Inner projections for two particles in a two-dimensional trap, with van der Waals repulsion

Two particles in ℝ² have H = ½(p₁² + p₂² + r₁² + r₂²) + V in oscillator units, with V = 30/r⁶ at distance r. E is the lowest level with relative angular momentum 1 (as for polarized fermions) and an unexcited centre of mass.

Bounds are rounded outwards (lower ones down, upper ones up). Gaps come from the printed numbers.

Write the state as f(r) times the free r exp(−r²/4). On f, H = 3 + K + V, and means ⟨…⟩ have the weight r³ exp(−r²/2). Here Krᵏ = k rᵏ − k(k + 2) rᵏ⁻², so Kr = −3/r + r and Kr² = −8 + 2r². Its levels are 0, 2, 4, … ⟨Krᵏ⟩ = 0 and ⟨r⟩ = μ = (3/2)√(π/2) ≈ 1.879971 give ⟨r⁻¹⟩ = (1/3)μ, ⟨r²⟩ = 4, ⟨r³⟩ = 5μ, ⟨r⁴⟩ = 24, ⟨r⁵⟩ = 35μ, ⟨r⁶⟩ = 192, ⟨r⁷⟩ = 315μ, ⟨r⁸⟩ = 1920, ⟨r⁹⟩ = 3465μ and ⟨r¹⁰⟩ = 23040.

Schwarz's inequality gives V ≥ |g⟩⟨g|/⟨g²/V⟩ for any g. Choosing g = (K − ε)f makes this weaker repulsion solvable: it lifts as many of K's levels above ε as the quadratic form G = ⟨fg⟩ + ⟨g²/V⟩ has negative directions. Try f = 1, with Kf = 0 and 1/V = r⁶/30:
⟨r⁶f²⟩ = ⟨r⁶⟩ = 192.
So G = (32/5)ε² − ε, negative from 0 to 0.156. Hence E − 3 ≥ 0.156.

At ε = 0.958, one level must be lifted:
f = 1 − 1.17r + 0.0313r²
g = 3.51/r − 1.2084 − 0.04914r + 0.0326146r²
⟨fg⟩ ≈ ⟨3.51/r − 5.3151 + 1.474551r + 0.05228548r² − 0.039697164r³ + 0.001020837r⁴⟩ ≈ −0.482926
⟨g²/V⟩ ≈ ⟨0.41067r⁴ − 0.2827656r⁵ + 0.037175592r⁶ + 0.011590535r⁷ − 0.0025469409r⁸ − 0.00010684543r⁹ + 0.000035457071r¹⁰⟩ ≈ 0.482714.
G ≈ −0.000212 < 0, so E − 3 ≥ 0.958. Bazley's projection on 1, 2, 4, 8 and 16 of K's eigenfunctions gives 0.156, 0.426, 0.886, 1.007 and 1.0148.

Building f from the first n of 1, r, r², …, with Rayleigh–Ritz in r², r³, r⁴, …, encloses E − 3. Gaps are relative to V's shift of this level, about 1.02.
n | lower | upper | gap | time
2 | 0.90 | 1.22 | 31% | 9 ms
3 | 0.95 | 1.09 | 14% | 10 ms
4 | 0.960 | 1.051 | 8.9% | 10 ms
6 | 1.008 | 1.042 | 3.3% | 20 ms
8 | 1.0188 | 1.0280 | 0.90% | 30 ms
12 | 1.0238 | 1.0253 | 0.15% | 70 ms
16 | 1.02428 | 1.02478 | 0.049% | 0.10 s
24 | 1.024516 | 1.024537 | 0.0021% | 0.27 s
So 4.024516 ≤ E ≤ 4.024537.